Gap of an XYZ ferromagnet at its factorizing field on the tetragonal lattice

Spins ½ sit on the tetragonal lattice (each site has 4 in-plane bonds and 2 interlayer bonds). H sums a term h over the bonds: P + (1/2)Q on in-plane bonds and (1/2)P + (1/4)Q on interlayer bonds, where P projects on |↑↑⟩ − 2|↓↓⟩ and Q on the singlet. Bound the least nonzero level Δ in the limit of large tori.

All bounds are rounded outwards (lower ones down, upper ones up). The percentage width comes from the printed bounds.

In Pauli matrices, h = 3/8 − (13/40)XX′ + (3/40)YY′ + (1/8)ZZ′ − (3/20)(Z + Z′) on in-plane bonds and h = 3/16 − (13/80)XX′ + (3/80)YY′ + (1/16)ZZ′ − (3/40)(Z + Z′) on interlayer bonds. The two uniform products of |↑⟩ ± (√2/2)|↓⟩ have zero energy, and overlap by 1/3 per site.

Upper bounds. Call one ground state's spin 0 and the orthogonal spin 1. Then h on in-plane bonds gives 01 the energy 13/20 and 11 the energy 1/5, with amplitude 3/20 for 01 ↔ 10 and −√2/5 for 01 ↔ 11; h on interlayer bonds gives 01 the energy 13/40 and 11 the energy 1/10, with amplitude 3/40 for 01 ↔ 10 and −√2/10 for 01 ↔ 11. Waves of a few flips become orthogonal to both ground states on large tori. One flip spread evenly over all sites costs 4 × 4/5 + 2 × 2/5 = 4. The normalized uniform waves of one flip, two on in-plane bonds and two on interlayer bonds have the matrix [[4,−4/5,−√2/5], [−4/5,27/5,0], [−√2/5,0,119/20]], whose lowest level gives Δ ≤ 3.61. The best one-flip Bloch wave found gives Δ ≤ 2.51. Allowing up to 4 moves away from one flip gains nothing in the first 3 digits.

Lower bounds come from H² ≥ γH. In H², products of disjoint bonds are ≥ 0, and adjacent ones obey {h,h′} ≥ −c(h + h′), with c set by the worse parity sector of three spins:
in-plane then in-plane, on ↓↑↑, ↑↓↑, ↑↑↓, ↓↓↓: h + h′ = [[9,−5,0,−8], [−5,10,−5,0], [0,−5,9,−8], [−8,0,−8,32]]/20, {h,h′} = [[40,−45,89,−168], [−45,50,−45,80], [89,−45,40,−168], [−168,80,−168,512]]/400, c = 49/180
in-plane then interlayer, on ↓↑↑, ↑↓↑, ↑↑↓, ↓↓↓: h + h′ = [[14,−10,0,−8], [−10,15,−5,0], [0,−5,13,−16], [−8,0,−16,48]]/40, {h,h′} = [[40,−45,89,−168], [−45,50,−45,80], [89,−45,40,−168], [−168,80,−168,512]]/800, c = 0.1939 ≤ 0.194
interlayer then interlayer, on ↓↑↑, ↑↓↑, ↑↑↓, ↓↓↓: h + h′ = [[9,−5,0,−8], [−5,10,−5,0], [0,−5,9,−8], [−8,0,−8,32]]/40, {h,h′} = [[40,−45,89,−168], [−45,50,−45,80], [89,−45,40,−168], [−168,80,−168,512]]/1600, c = 49/360
Also (1/2)h ≤ h² ≤ h on in-plane bonds and (1/4)h ≤ h² ≤ (1/2)h on interlayer bonds. So the weakest bonds, the in-plane ones, are left with γ = 1/2 − 6 × 49/180 − 4 × 0.194 ≈ −1.9, which proves nothing.

Knabe's argument squares the star of bonds at each site, which counts each adjacent pair once and each h² twice. The star of 6 has gap ≥ 0.312. Then the weakest bonds, the in-plane ones, are left with γ = 0.312 + 0.312 − 1 ≈ −0.38, which proves nothing.
The squares of bonds have gap (20 − √97)/20 ≥ 0.507 or 9/10. Square each instead, correct the count of h², and pay c for the adjacent pairs left over. Then the weakest bonds, the in-plane ones, are left with γ = 2 × 0.507 + 2 × 0.9 − 3 − 2 × 49/180 ≈ −0.73, which proves nothing.

A semidefinite program instead splits H² − γH, sharing out its nearby products and each P and Q among clusters so that every cluster's operator is ≥ 0:
clusters added | shapes so far | unknown weights | Δ ≥ | seconds
three connected sites | 4 | 10 | fails (≈ −1.6) | 0.01
a site with its neighbours and all their mutual bonds | 5 | 18 | 0.223 | 0.09
loops of 4 sites | 7 | 29 | 0.932 | 0.1
all connected sets of 4 | 21 | 125 | 0.932 | 0.2
all connected sets of 5 | 80 | 839 | 1.07 | 2
two loops with a common bond, up to 7 sites | 85 | 918 | 2.34 | 2
Without the products of disjoint bonds, the last row would give 0.224.

So 2.34 ≤ Δ ≤ 2.51, a width of 6.8% of the upper bound.